Quantum bond vibrations in an acyclic C₁₄H₁₆ skeleton

In a Su–Schrieffer–Heeger model without Coulomb terms, 14 π electrons in all, each of spin ½, move on 14 carbon atoms, bonded along 1–2–3–4–5–6–7–8–9–10, 3–14, 6–13, 7–11–12. The one-electron matrix h has −t on each of the 13 bonds, and each t is the coordinate of its own untruncated oscillator, with the potential (t − 1)²/κ and the quantum ω. In units of an unstrained bond's hopping, κ = 0.4 and ω = 0.1. Enclose the ground energy E, counted from the free oscillators' zero-point energy.

Bounds are rounded outwards (lower ones down, upper ones up), and both terms of a bond's energy are rounded so as to lower it. The tables' gaps come from the printed numbers.

At t = 1, det(x + h) = x¹⁴ − 13x¹² + 63x¹⁰ − 143x⁸ + 158x⁶ − 80x⁴ + 16x² − 1. The occupied Hückel levels are −2.183, −1.907, −1.447, −1.205, −0.836, −0.484, −0.340, which before rounding give −16.807. A Lewis structure that doubles 1–2, 3–14, 4–5, 6–13, 7–8, 9–10, 11–12, at t = 1.4, gives E ≤ −7·2.4 = −16.8.

At any geometry the electrons' energy is at least −tr|X|, with X = h − μ, and tr|X| ≤ tr(A + XA⁻¹X)/2 for every matrix A > 0. That is quadratic in the t's, so H lies above a set of softened harmonic oscillators. For μ = 0 and a diagonal A, each atom adds −A/2. A bond gains −ct², with c the mean of 1/A on its two atoms, and its ground energy is −c/(1 − κc) + (ω/2)(√(1 − κc) − 1).
A = 1.8, as in McClelland's bound, gives E ≥ −14·0.9 − 13(0.7143 + 0.006) = −21.9639. Better, take A = 1.3 on the five atoms with one bond, 1.8 on the six atoms with two bonds and 2.2 on the three atoms with three bonds:
three bonds of type 1–2: c = 155/234, 1 − κc = 86/117, energy −0.9012 − 0.0072
two bonds of type 1–3: c = 175/286, 1 − κc = 108/143, energy −0.8102 − 0.0066
two bonds of type 2–2: c = 5/9, 1 − κc = 7/9, energy −0.7143 − 0.006
five bonds of type 2–3: c = 50/99, 1 − κc = 79/99, energy −0.633 − 0.0054
one bond of type 3–3: c = 5/11, 1 − κc = 9/11, energy −0.5556 − 0.0048
So E ≥ −(5·1.3 + 6·1.8 + 3·2.2)/2 − 3·0.9084 − 2·0.8168 − 2·0.7203 − 5·0.6384 − 1·0.5604 = −21.5018.

From above, relaxing the bonds to t = 1 + κp, with p the bond order, moves the levels to −2.67, −2.36, −1.84, −1.58, −1.16, −0.72, −0.52, at an elastic cost of 2.460. From the unrounded levels, that determinant gives E ≤ −19.228, and mixing in states with one phonon and one electron–hole pair gives E ≤ −19.251 (20 ms). The unrounded levels' HOMO–LUMO gap goes from 0.680 to 1.049. The tables give upper minus lower bound relative to the upper bound's gain over Hückel, here 2.444. The choice A = |X|, with μ at the Fermi level, makes the inequality exact at one geometry. At the relaxed one its diagonal is 1.28, 1.69, 1.99, 1.59, 1.59, 1.99, 1.88, 1.54, 1.74, 1.21, 1.70, 1.25, 1.12, 1.13. The first two rows are worked above, and each later bound is a separate certificate with a full matrix A.
A | E ≥ | gap
a number | −21.9639 | 111%
by number of bonds | −21.5018 | 92%
|X| with every t ≈ 1.26 | −19.506 | 10%
|X| at the relaxed geometry | −19.347 | 3.9%
optimized (5 ms) | −19.346 | 3.9%

At the relaxed geometry the comparison potential touches the true one and is convex, so for classical nuclei that geometry is the global minimum (to 10⁻⁶ in energy). The optimized A leaves frequencies of 0.74, 0.75, 0.76, 0.77, 0.79, 0.80, 0.81, 0.85, 0.87, 0.88, 0.88, 0.90, 0.90 times ω. Against the determinant it loses 0.118, 0.79% of that in the potential's minimum and 99.21% in zero-point energy, while the phonon admixture gains 0.023. Uncertified:
bonds | Hückel p | relaxed t | mean t in the lower bound
1–2 | 0.91 | 1.37 | 1.37
2–3 | 0.40 | 1.14 | 1.14
3–4, 5–6, 7–11 | 0.44 | 1.16 | 1.16
3–14, 6–13 | 0.80 | 1.34 | 1.33
4–5 | 0.81 | 1.34 | 1.34
6–7 | 0.39 | 1.14 | 1.15
7–8 | 0.72 | 1.31 | 1.30
8–9 | 0.50 | 1.18 | 1.18
9–10 | 0.86 | 1.36 | 1.35
11–12 | 0.89 | 1.37 | 1.36

one change | range of relaxed t | E ≥, relaxed A | E ≥, optimized A | E ≤ | gap
ω = 0.03 | as above | −19.264 | −19.264 | −19.235 | 1.2%
ω = 0.3 | as above | −19.581 | −19.573 | −19.290 | 11%
ω = 0.5 | as above | −19.816 | −19.795 | −19.324 | 19%
ω = 1 | as above | −20.403 | −20.325 | −19.393 | 36%
κ = 0.1 | 1.04 to 1.09 | −17.440 | −17.440 | −17.411 | 4.8%
κ = 0.2 | 1.08 to 1.18 | −18.074 | −18.073 | −18.020 | 4.4%
κ = 0.3 | 1.11 to 1.28 | −18.709 | −18.709 | −18.633 | 4.2%
κ = 1.2 | 1.35 to 2.15 | −24.523 | −24.521 | −24.318 | 2.7%
κ = 1.5 | 1.40 to 2.44 | −26.499 | −26.497 | −26.268 | 2.4%